A lower bound worked in full for H₂SiF⁺ with Si–F at 2.7 Å, (4e, 4o)

The model geometry is planar C2v, with these bond lengths in Å: Si–F 1.57; each Si–H 1.47. Angle: H1–Si–H2 129°. From there Si–F is set to 2.7 Å, the pieces moving rigidly. H is the Coulomb Hamiltonian of 4 electrons in the 4 natural orbitals of a ¹A₁ CASSCF/cc-pVDZ solution, with 10 inner orbitals (6 a₁, 1 b₁, 3 b₂) kept full.

Orbitals (C2v labels; main atomic weights; outer means beyond the valence shells):
1 (b₁): F 2pπ
2 (a₁): σ(Si–F); F 2p 58%, Si 3p 29%
3 (a₁): σ*(Si–F); F 2p 42%, Si 3p 38%
4 (b₁): outer F p

With E_pq = Σ_σ a†_pσ a_qσ, and leaving out the constant energy of the nuclei and inner orbitals, H = Σ h_pq E_pq + ½ Σ (pq|rs)(E_pq E_rs − δ_qr E_ps). The integrals below, rounded to whole millihartrees (mEh), define this finite model, whose lower bounds say nothing about the continuum. Those not related to them by permutation symmetry are zero.
h₁₁ = −2847, h₂₂ = −2271, h₃₃ = −2041, h₄₄ = −1038, h₁₄ = 490, h₂₃ = 746
(11|11) = 910, (22|22) = 500, (33|33) = 482, (44|44) = 631, (11|22) = 565, (11|33) = 530, (11|44) = 728, (22|33) = 483, (22|44) = 482, (33|44) = 452
(12|12) = 26, (13|13) = 22, (14|14) = 177, (23|23) = 227, (24|24) = 14, (34|34) = 11
(11|14) = −249, (11|23) = −298, (12|13) = −23, (12|24) = −6, (12|34) = 10, (13|24) = 8, (13|34) = −10, (14|22) = −120, (14|23) = 117, (14|33) = −122, (14|44) = −170, (22|23) = −144, (23|33) = −114, (23|44) = −220, (24|34) = −7

Enclose its lowest singlet energy E by a trial state and a certificate short enough to check.

Energy bounds are rounded outwards (lower ones down, upper ones up), and floors on eigenvalues and the certificate's constant are rounded down. Gaps come from the printed energies.

The determinant Φ with occupations |2200⟩ has E₀ = 2h₁₁ + 2h₂₂ + (11|11) + (22|22) + 4(11|22) − 2(12|12) = −6618. These orthogonal functions have its spin:
E₃₂²Φ/2, with coupling to Φ (23|23) = 227, lies −2h₂₂ + 2h₃₃ − (22|22) + (33|33) − 4(11|22) + 4(11|33) + 2(12|12) − 2(13|13) = 310 above it
E₄₁²Φ/2, with coupling to Φ (14|14) = 177, lies −2h₁₁ + 2h₄₄ − (11|11) + (44|44) − 4(11|22) + 4(22|44) + 2(12|12) − 2(24|24) = 3031 above it
E₃₂E₄₁Φ, with squared norm 4 and coupling to Φ −2(13|24) + 4(14|23) = 452
E₃₁²E₄₂²Φ/4, with coupling to Φ 0
On Φ and these, H − E₀ has the lower triangle [0; 227, 310; 177, 0, 3031; 452, 448, 448, 8114; 0, 177, 227, 452, 3359]. The coefficients 1, −0.5, −0.05, −0.03, 0.03 give E ≤ −6618 − 168.4374/1.257 ≤ −6751.99. Full CI, which is numerically exact, gives E ≤ −6752.743, so the correlation energy E₀ − E is 134.743 mEh.

On 4 electrons, H is a sum over pairs of K = (h + h′)/3 + v, where h and h′ act on the pair's two electrons and v is their repulsion. A singlet has on average 3 singlet and 3 triplet pairs. Each costs at least K's lowest eigenvalue for its spin (the D condition). The normalized pair 11 has 2×(−2847)/3 + 910 = −988.0, and 12 has (−2847 − 2271)/3 + 565 ± 26. Here are K's blocks, as rounded lower triangles, each with a floor on its eigenvalues that was proved by exact elimination.
Singlet 11, 14, 22, 23, 33, 44: [−988.0; −121.2, −390.0; 26.0, −8.5, −1014.0; −32.5, 18.0, 148.0, −727.3; 22.0, −14.1, 227.0, 190.4, −878.7; 177.0, −9.4, 14.0, −9.9, 11.0, −61.0] ≥ −1183.8
Singlet 12, 13, 24, 34: [−1115.0; −72.3, −1077.3; 37.3, 127.0, −607.0; 125.0, 31.3, 21.7, −563.3] ≥ −1210.3
Triplet 12, 13, 24, 34: [−1167.0; −26.3, −1121.3; −49.3, −107.0, −635.0; −109.0, −51.3, 35.7, −585.3] ≥ −1215.2
Triplet 14, 23: [−744.0; 2.0, −1181.3] ≥ −1181.4
So E ≥ −3×1210.3 − 3×1215.2 = −7276.5, a gap of 389% of the correlation energy.

Holes give the Q condition. The full shell has the Fock elements F₁₁ = −2847 + 910 + 2×565 − 26 + 2×530 − 22 + 2×728 − 177 = 1484, F₂₂ = −2271 + 500 + 2×565 − 26 + 2×483 − 227 + 2×482 − 14 = 1022, F₃₃ = −2041 + 482 + 2×530 − 22 + 2×483 − 227 + 2×452 − 11 = 1111, F₄₄ = −1038 + 631 + 2×728 − 177 + 2×482 − 14 + 2×452 − 11 = 2715, F₁₄ = −397 and F₂₃ = −518, and the energy tr(h + F) = −1865. Its 4 holes have −F for h and the same repulsion, and form 3 singlet and 3 triplet pairs.
Singlet 11, 14, 22, 23, 33, 44: [−79.3; −165.0, −494.7; 26.0, −8.5, −181.3; −32.5, 18.0, 40.5, −1.0; 22.0, −14.1, 227.0, 83.0, −258.7; 177.0, −53.3, 14.0, −9.9, 11.0, −1179.0] ≥ −1208.0
Singlet 12, 13, 24, 34: [−244.3; −148.3, −313.0; 6.3, 127.0, −749.7; 125.0, 0.3, −54.3, −812.3] ≥ −878.8
Triplet 12, 13, 24, 34: [−296.3; −102.3, −357.0; −18.3, −107.0, −777.7; −109.0, −20.3, −40.3, −834.3] ≥ −888.7
Triplet 14, 23: [−848.7; 2.0, −455.0] ≥ −848.8
So E ≥ −1865 − 3×1208.0 − 3×888.7 = −8155.1, a gap of 1041%.

Subtracting squares first does better. Let γ_pq = ⟨E_pq⟩ and Γ_pq,rs = Σ_στ ⟨a†_pσ a†_qτ a_sτ a_rσ⟩ = Γ_qp,sr = Γ_rs,pq in a real state, so that ⟨H⟩ = Σ h_pq γ_pq + ½ Σ (pr|qs) Γ_pq,rs. ‖B‖² is ⟨B†B⟩ summed over any spin components, P†_pq = a†_p↑a†_q↓ + a†_q↑a†_p↓ (one term if p = q), T†_pq creates a normalized triplet pair, and σ_pq = a†_p σ a_q with Pauli's matrices.
s₁ = ‖E₁₄ + 0.22E₂₃ + 0.18E₃₂ + 0.11E₄₁‖² = 0.0121γ₁₁ + 0.0324γ₂₂ + 0.0484γ₃₃ + γ₄₄ + 1.0121Γ₁₄,₄₁ + 0.0808Γ₂₃,₃₂ + 0.22Γ₁₁,₄₄ + 0.4084Γ₁₂,₄₃ + 0.4796Γ₁₃,₄₂ + 0.0792Γ₂₂,₃₃
s₂ = ‖P†₁₁ − 0.19P†₁₄ + 0.1P†₄₄ + 0.02P†₃₃‖² = 1.0826 − 1.0361γ₁₁ − 0.0004γ₃₃ − 0.0461γ₄₄ + 0.418γ₁₄ + 0.5Γ₁₁,₁₁ + 0.0361Γ₁₄,₁₄ + 0.0361Γ₁₄,₄₁ + 0.0002Γ₃₃,₃₃ + 0.005Γ₄₄,₄₄ − 0.38Γ₁₁,₁₄ + 0.02Γ₁₁,₃₃ + 0.1Γ₁₁,₄₄ − 0.0076Γ₁₄,₃₃ − 0.038Γ₁₄,₄₄ + 0.002Γ₃₃,₄₄
s₃ = ‖P†₂₃ − 0.15P†₁₁ + 0.08P†₁₄‖² = 2.0353 − 0.0289γ₁₁ − γ₂₂ − γ₃₃ − 0.0064γ₄₄ + 0.024γ₁₄ + 0.01125Γ₁₁,₁₁ + 0.0064Γ₁₄,₁₄ + 0.0064Γ₁₄,₄₁ + Γ₂₃,₂₃ + Γ₂₃,₃₂ − 0.024Γ₁₁,₁₄ − 0.3Γ₁₁,₂₃ + 0.16Γ₁₄,₂₃ + 0.16Γ₁₄,₃₂
s₄ = ‖P†₁₂ − 0.7P†₁₃ + 0.06P†₃₄‖² = 2.9872 − 1.49γ₁₁ − γ₂₂ − 0.4936γ₃₃ − 0.0036γ₄₄ + 0.084γ₁₄ + 1.4γ₂₃ + Γ₁₂,₁₂ + Γ₁₂,₂₁ + 0.49Γ₁₃,₁₃ + 0.49Γ₁₃,₃₁ + 0.0036Γ₃₄,₃₄ + 0.0036Γ₃₄,₄₃ − 1.4Γ₁₂,₁₃ − 1.4Γ₁₂,₃₁ + 0.12Γ₁₂,₃₄ + 0.12Γ₁₂,₄₃ − 0.084Γ₁₃,₃₄ − 0.084Γ₁₃,₄₃
s₅ = ‖T†₁₂ − 0.62T†₁₃‖² = 4.1532 − 2.0766γ₁₁ − 1.5γ₂₂ − 0.5766γ₃₃ + 1.86γ₂₃ + 0.5Γ₁₂,₁₂ − 0.5Γ₁₂,₂₁ + 0.1922Γ₁₃,₁₃ − 0.1922Γ₁₃,₃₁ − 0.62Γ₁₂,₁₃ + 0.62Γ₁₂,₃₁
s₆ = ‖P†₂₂ + 0.49P†₃₃ + 0.08P†₁₁‖² = 1.2465 − 0.0064γ₁₁ − γ₂₂ − 0.2401γ₃₃ + 0.0032Γ₁₁,₁₁ + 0.5Γ₂₂,₂₂ + 0.12005Γ₃₃,₃₃ + 0.08Γ₁₁,₂₂ + 0.0392Γ₁₁,₃₃ + 0.49Γ₂₂,₃₃
s₇ = ‖σ₁₄ + 0.32σ₁₁‖² = 0.3072γ₁₁ + 3γ₄₄ + 1.92γ₁₄ − 0.3072Γ₁₁,₁₁ − 2Γ₁₄,₁₄ − Γ₁₄,₄₁ − 1.92Γ₁₁,₁₄
s₈ = ‖T†₂₃‖² = 3 − 1.5γ₂₂ − 1.5γ₃₃ + 0.5Γ₂₃,₂₃ − 0.5Γ₂₃,₃₂

In ⟨H⟩ − 524s₁ − 364s₂ − 162s₃ − 105s₄ − 163.2s₅ − 290.5s₆ − 57.8s₇ − 47.8s₈, these coefficients change:
constant: −1.0826×364 − 2.0353×162 − 2.9872×105 − 4.1532×163.2 − 1.2465×290.5 − 3×47.8 ≥ −2220.76
γ₁₁: −2847 − 0.0121×524 + 1.0361×364 + 0.0289×162 + 1.49×105 + 2.0766×163.2 + 0.0064×290.5 − 0.3072×57.8 ≈ −1992.06
γ₂₂: −2271 − 0.0324×524 + 162 + 105 + 1.5×163.2 + 290.5 + 1.5×47.8 ≈ −1413.98
γ₃₃: −2041 − 0.0484×524 + 0.0004×364 + 162 + 0.4936×105 + 0.5766×163.2 + 0.2401×290.5 + 1.5×47.8 ≈ −1616.84
γ₄₄: −1038 − 524 + 0.0461×364 + 0.0064×162 + 0.0036×105 − 3×57.8 ≈ −1717.2
γ₁₄: 980 − 0.418×364 − 0.024×162 − 0.084×105 − 1.92×57.8 ≈ 704.16
γ₂₃: 1492 − 1.4×105 − 1.86×163.2 ≈ 1041.45
Γ₁₁,₁₁: 455 − 0.5×364 − 0.01125×162 − 0.0032×290.5 + 0.3072×57.8 ≈ 288
Γ₁₂,₁₂: 565 − 105 − 0.5×163.2 = 378.4
Γ₁₂,₂₁: 26 − 105 + 0.5×163.2 = 2.6
Γ₁₃,₁₃: 530 − 0.49×105 − 0.1922×163.2 ≈ 447.18
Γ₁₃,₃₁: 22 − 0.49×105 + 0.1922×163.2 ≈ 1.92
Γ₁₄,₁₄: 728 − 0.0361×364 − 0.0064×162 + 2×57.8 ≈ 829.42
Γ₁₄,₄₁: 177 − 1.0121×524 − 0.0361×364 − 0.0064×162 + 57.8 ≈ −309.72
Γ₂₂,₂₂: 250 − 0.5×290.5 = 104.75
Γ₂₃,₂₃: 483 − 162 − 0.5×47.8 = 297.1
Γ₂₃,₃₂: 227 − 0.0808×524 − 162 + 0.5×47.8 ≈ 46.56
Γ₃₃,₃₃: 241 − 0.0002×364 − 0.12005×290.5 ≈ 206.05
Γ₃₄,₃₄: 452 − 0.0036×105 ≈ 451.62
Γ₃₄,₄₃: 11 − 0.0036×105 ≈ 10.62
Γ₄₄,₄₄: 315.5 − 0.005×364 = 313.68
Γ₁₁,₁₄: −498 + 0.38×364 + 0.024×162 + 1.92×57.8 ≈ −244.82
Γ₁₁,₂₂: 26 − 0.08×290.5 = 2.76
Γ₁₁,₂₃: −46 + 0.3×162 = 2.6
Γ₁₁,₃₃: 22 − 0.02×364 − 0.0392×290.5 ≈ 3.33
Γ₁₁,₄₄: 177 − 0.22×524 − 0.1×364 = 25.32
Γ₁₂,₁₃: −596 + 1.4×105 + 0.62×163.2 ≈ −347.82
Γ₁₂,₃₁: −46 + 1.4×105 − 0.62×163.2 ≈ −0.18
Γ₁₂,₃₄: 16 − 0.12×105 = 3.4
Γ₁₂,₄₃: 234 − 0.4084×524 − 0.12×105 ≈ 7.4
Γ₁₃,₃₄: −20 + 0.084×105 = −11.18
Γ₁₃,₄₂: 234 − 0.4796×524 ≈ −17.31
Γ₁₃,₄₃: −244 + 0.084×105 = −235.18
Γ₁₄,₂₃: 20 − 0.16×162 = −5.92
Γ₁₄,₃₂: 16 − 0.16×162 = −9.92
Γ₁₄,₃₃: −20 + 0.0076×364 ≈ −17.23
Γ₁₄,₄₄: −340 + 0.038×364 ≈ −326.17
Γ₂₂,₃₃: 227 − 0.0792×524 − 0.49×290.5 ≈ 43.15
Γ₃₃,₄₄: 11 − 0.002×364 ≈ 10.27
Sharing each, unrounded, among its equal moments gives new integrals, and a new K.
Singlet 11, 14, 22, 23, 33, 44: [−752.03; −7.14, −716.72; 2.76, −8.49, −733.15; 1.84, −7.92, 41.82, −666.61; 3.33, −12.19, 43.15, 84.25, −665.79; 25.32, −64.66, 14.00, −9.90, 10.27, −517.44] ≥ −754.88
Singlet 12, 13, 24, 34: [−754.35; −0.43, −753.87; −8.64, 1.34, −547.73; 5.40, −5.82, −53.43, −649.10] ≥ −754.88
Triplet 12, 13, 24, 34: [−759.55; −0.24, −757.70; −3.36, 18.66, −575.73; −2.00, −5.36, −39.43, −670.35] ≥ −759.73
Triplet 14, 23: [−97.28; 2.00, −759.73] ≥ −759.74
So E ≥ −2220.76 − 3×754.88 − 3×759.74 = −6764.62, a gap of 8.8%, and with the short trial state −6764.62 ≤ E ≤ −6751.99.

What each square buys, with the weights optimized afresh each time:
square | E ≥ with those up to it | E ≥ with all but it
s₁ | −7128 | −6948.8
s₂ | −7063 | −7102
s₃ | −7010 | −6915.2
s₄ | −6976 | −6919.1
s₅ | −6940.3 | −6942.9
s₆ | −6830.2 | −6925.1
s₇ | −6820.9 | −6827.4
s₈ | −6764.5 | −6820.9

A semidefinite program over all squares of aa, a†a† and a†a (DQG) certifies −6754.506 (a gap of 1.3%, in 0.02 s). Adding T1 and T2′, the sums of two squares of cubic operators whose three-electron terms cancel, gives −6752.752 (a gap of 0.0067%, in 0.05 s).